Levels of the one-dimensional well (2 + x³)e^(−x²), from integrals of the potential

On the whole line, H = −d²/dx² − g v(x), with v = (2 + x³)e^(−x²). Write its levels as −κ², with κ₁ > κ₂ > …. Bound κ₁ for g = 0.15, 0.5, 1.1, 2, 4 and 10, using only integrals of v and its derivatives. Relative errors are in brackets.

Bounds are rounded outwards (lower ones down, upper ones up). Percentages come from the printed numbers.

The Faddeev–Zakharov trace identities say that Σκ = I₁ + m₀, Σκ³ = I₃ − 3m₂, Σκ⁵ = I₅ + 5m₄ and Σκ⁷ = I₇ − 7m₆. The I are the Korteweg–de Vries integrals below, and mₙ = −∫₀^∞ kⁿ ln|t(k)| dk/π, where t is the transmission amplitude. Since |t| ≤ 1, the mₙ are moments of a positive measure, and dropping them gives bounds that alternate in direction.

Here v′ = −x(4 − 3x + 2x³)e^(−x²) and v″ = 2(2x² − 1)(2 + x)(x − 1)²e^(−x²). Over the whole line, and enclosed in interval arithmetic,
∫v = 2√π ≈ 3.5449077
∫v² = 271√2 √π/128 ≈ 5.307002
∫v³ = 101√3 √π/36 ≈ 8.613000
∫v⁴ = 4389019√π/524288 ≈ 14.83790
∫v′² = 289√2 √π/128 ≈ 5.659497
∫vv′² = 49√3 √π/27 ≈ 5.571445
∫v″² = 993√2 √π/128 ≈ 19.445952

I₁ = (1/4)∫gv ≈ 0.8862269g
I₃ = (3/16)∫g²v² ≈ 0.9950629g²
I₅ = (5/32)∫(g³v³ − g²v′²/2) ≈ 1.345781g³ − 0.4421482g²
I₇ = (35/256)∫(g⁴v⁴ − 2g³vv′² + g²v″²/5) ≈ 2.028619g⁴ − 1.523442g³ + 0.5317253g²

For g ≤ 1.1 there is exactly one level: I₁ > 0 requires one, a wall at x = 0.25 removes at most one, and a validated node count finds none on either side of it. So κ₁ lies above I₁ and I₅^(1/5) (if I₅ > 0), and below I₃^(1/3) and I₇^(1/7). Cauchy–Schwarz does better: m₂² ≤ m₀m₄ raises the lower bound, and m₄² ≤ m₂m₆ lowers the upper one. Errors are measured from the middle of the node count's interval.
- g = 0.15: the four integrals are about 0.132934, 0.0223889, −0.00540632 and 0.00784919. So κ₁ is above 0.132 (42%), and below 0.282 (24%) and 0.501 (120%). Cauchy–Schwarz leaves 0.165 (27%) to 0.261 (15%), and node counting gives 0.2274 < κ₁ < 0.2275.
- g = 0.5: the four integrals are about 0.443113, 0.248766, 0.0576856 and 0.0692898. So κ₁ is above 0.443 (27%) and 0.565 (6.3%), and below 0.629 (4.3%) and 0.683 (13%). Cauchy–Schwarz leaves 0.583 (3.4%) to 0.6128 (1.6%), and node counting gives 0.60330 < κ₁ < 0.60331.
- g = 1.1: the four integrals are about 0.974850, 1.20403, 1.25624 and 1.58579. So κ₁ is above 0.974 (7.7%) and 1.0466 (0.83%), and below 1.0639 (0.81%) and 1.069 (1.3%). Cauchy–Schwarz leaves 1.0495 (0.55%) to 1.0564 (0.10%), and node counting gives 1.05530 < κ₁ < 1.05532.

With any number of levels, κ₁³ ≤ I₃, κ₁⁷ ≤ I₇ and κ₁² ≥ I₅/I₃. If κ₁³ has to exceed I₃/2, then κ₁⁵ + (I₃ − κ₁³)^(5/3) ≥ I₅ is stronger.
- g = 2: the four integrals are about 1.77245, 3.98025, 8.99766 and 22.3973. So κ₁ is below 1.585 (1.9%) and 1.5592 (0.21%), and above 1.503 (3.4%) and 1.5478 (0.53%). As I₁ exceeds the best upper bound, there are at least two levels. Node counting gives 1.55599 < κ₁ < 1.55600, and numerically κ ≈ 1.556 and 0.4631, whose cubes make up 97% of I₃.
- g = 4: the four integrals are about 3.54491, 15.9210, 79.0556 and 430.334. So κ₁ is below 2.52 (6.3%) and 2.3783 (0.32%), and above 2.22 (6.4%) and 2.3635 (0.31%). As I₁ exceeds the best upper bound, there are at least two levels. Node counting gives 2.37080 < κ₁ < 2.37081, and numerically κ ≈ 2.371 and 1.350, whose cubes make up 99% of I₃.
- g = 10: the four integrals are about 8.86227, 99.5063, 1301.57 and 18815.9. So κ₁ is below 4.64 (16%) and 4.080 (2.0%), and above 3.61 (9.8%). As I₁ exceeds twice the best upper bound, there are at least three levels. Node counting gives 4.0012 < κ₁ < 4.0013, and numerically κ ≈ 4.001, 3.019, 1.933 and 0.3689, whose cubes make up 99% of I₃.